A particle in a floor plan of 15 rectangles

· · A · B ·
C D E F G H
· I J K · ·
· L M · · ·
N O · · · ·

The columns are 1, 2, 4, 4, 1 and 4 wide, and the rows, from the top, 2, 4, 2, 4 and 4 high. Bound the lowest eigenvalue λ of the continuum −∇² in the lettered region, with ψ = 0 on its walls. Which shared edges matter most to the lower bound?

Bounds are rounded outwards (lower ones down, upper ones up). Gaps and losses come from the printed bounds.

Enlarging the region lowers λ, so the enclosing 16×16 box gives λ ≥ π²(1/256 + 1/256) ≥ 0.07710. Rounding it into a disc of the same area 130 also lowers it (Faber–Krahn), so λ ≥ 2.4048²π/130 ≥ 0.1397. Along a wall-to-wall chord of length ℓ, the kinetic energy is at least π²/ℓ² per unit probability. Summed over the axis-parallel chords through a point, 1/ℓ² is 1/256 + 1/196 = 113/12544 in D; 1/256 + 1/144 = 25/2304 in E; 1/196 + 1/100 = 37/2450 in I; 1/144 + 1/100 = 61/3600 in J; 1/256 + 1/36 = 73/2304 in F and G; 1/196 + 1/36 = 29/882 in L; and no less in A, B, C, H, K, M, N and O. So λ ≥ 113π²/12544 ≥ 0.08890.

The inscribed 10×6 rectangle DEFIJK gives λ ≤ 17π²/450 ≤ 0.3729. A better trial state mixes the normalized ground states of four rectangles, each extended by zero: u₁ on DEFIJK (10×6, level 0.3729), u₂ on DEIJLM (6×10, level 0.3729), u₃ on CDEFGH (16×4, level 0.6555) and u₄ on AEJM (4×12, level 0.6854). Where they overlap, (∫uᵢuⱼ, ∫∇uᵢ·∇uⱼ) is (0.536, 0.106) for u₁u₂; (0.687, 0.215) for u₁u₃; (0.604, 0.102) for u₁u₄; (0.243, 0.0334) for u₂u₃; (0.770, 0.265) for u₂u₄; (0.323, 0.0347) for u₃u₄. These are rounded to the safe side, and ψ = 10u₁ + 9u₂ + u₃ + 2u₄ has ∫ψ² ≥ 353.766 and ∫|∇ψ|² ≤ 108.632, so λ ≤ 0.3071.

Hersch's method gives each shared edge its own number p, and adds p∫ψ² over that edge to the energy on one side and −p∫ψ² on the other, which changes nothing in total. Each rectangle then separates into intervals with these Robin coefficients at their ends (∞ at walls), and λ is at least the lowest rectangle's level. The table gives each interval's two coefficients and its ground state, with rounded constants and coordinates measured within the rectangle, and adds up the exact levels, each rounded down.

rectangle | x ends: ground state | y ends: ground state | level ≥
A | (∞, ∞): sin(πx/4) | (−0.73, ∞): sinh(0.615(2−y)) | 0.616 − 0.379 = 0.237
B | (∞, ∞): sin(πx) | (−3.1, ∞): sinh(3.10(2−y)) | 9.869 − 9.610 = 0.259
C | (∞, −1.12): sinh(0.607x) | (∞, ∞): sin(πy/4) | −0.369 + 0.616 = 0.247
D | (1.12, −0.35): sinh(0.0680x + 0.061) | (0.19, ∞): sin(0.486(4−y)) | −0.005 + 0.236 = 0.231
E | (0.35, 0.23): cos(0.345x − 0.79) | (0.06, 0.73): sin(0.331(4−y) + 0.43) | 0.119 + 0.109 = 0.228
F | (−0.23, 0.57): sinh(0.179(4−x) + 0.33) | (0.26, ∞): sin(0.510(4−y)) | −0.033 + 0.260 = 0.227
G | (−0.57, 0.63): sinh(0.542(1−x) + 1.3) | (∞, 3.1): sin(0.728y) | −0.294 + 0.529 = 0.235
H | (−0.63, ∞): sinh(0.621(4−x)) | (∞, ∞): sin(πy/4) | −0.387 + 0.616 = 0.229
I | (∞, −0.3): sin(0.526x) | (0.17, −0.19): cosh(0.207y + 1.2) | 0.277 − 0.043 = 0.234
J | (0.3, 0.37): cos(0.368x − 0.68) | (0.32, −0.06): cos(0.307y − 0.81) | 0.135 + 0.094 = 0.229
K | (−0.37, ∞): sinh(0.315(4−x)) | (∞, −0.26): sin(0.572y) | −0.100 + 0.327 = 0.227
L | (∞, −0.35): sin(0.460x) | (1.06, −0.17): sin(0.138y + 0.13) | 0.211 + 0.019 = 0.230
M | (0.35, ∞): sin(0.537(4−x)) | (∞, −0.32): sinh(0.236y) | 0.288 − 0.056 = 0.232
N | (∞, −1.12): sinh(0.607x) | (∞, ∞): sin(πy/4) | −0.369 + 0.616 = 0.247
O | (1.12, ∞): sin(1.17(2−x)) | (∞, −1.06): sinh(1.06y) | 1.363 − 1.123 = 0.240

Hence λ ≥ 0.227, set by F and K. Subdividing tightens this. Each row below uses the optimal p on its grid for the lower bound, and Rayleigh–Ritz with piecewise biquadratic functions for the upper one. Graded parts grow as 1:3:5:… from both ends.

parts per side | numbers p | functions | lower | upper | gap/upper | time
1 | 17 | 35 | 0.229 | 0.256 | 11% | 9 ms
2 equal | 94 | 189 | 0.236 | 0.253 | 6.7% | 20 ms
4 equal | 428 | 857 | 0.2428 | 0.2506 | 3.1% | 50 ms
8 equal | 1816 | 3633 | 0.2464 | 0.2500 | 1.4% | 0.2 s
8 graded | 1816 | 3633 | 0.2479 | 0.2496 | 0.68% | 0.2 s
16 graded | 7472 | 14945 | 0.24905 | 0.24954 | 0.20% | 0.7 s

The certificate's 0.227 closes 79% of the gap between Faber–Krahn's 0.1397 and the upper bound 0.24954.

The undivided rectangles give 0.2297 with optimal p. Here one edge at a time is held at p = 0, a plain Neumann cut, and the others are re-optimized.

edge | size of its best p | λ ≥ | loss
A–E | 0.73 | 0.1807 | 0.0490
J–M | 0.32 | 0.1974 | 0.0323
D–E | 0.35 | 0.1981 | 0.0316
E–F | 0.23 | 0.2057 | 0.0240
C–D | 1.13 | 0.2085 | 0.0212
F–K | 0.26 | 0.2139 | 0.0158
J–K | 0.36 | 0.2150 | 0.0147
I–J | 0.31 | 0.2178 | 0.0119
L–M | 0.35 | 0.2183 | 0.0114
F–G | 0.57 | 0.2212 | 0.0085
E–J | 0.06 | 0.2254 | 0.0043
G–H | 0.63 | 0.2271 | 0.0026
D–I | 0.18 | 0.2276 | 0.0021
B–G | 3.10 | 0.2278 | 0.0019

No other edge costs more than the last row. The largest p, 3.10 at B–G, isn't the most needed: its two rectangles hold 0.2% of the best trial state, and those of A–E hold 44%.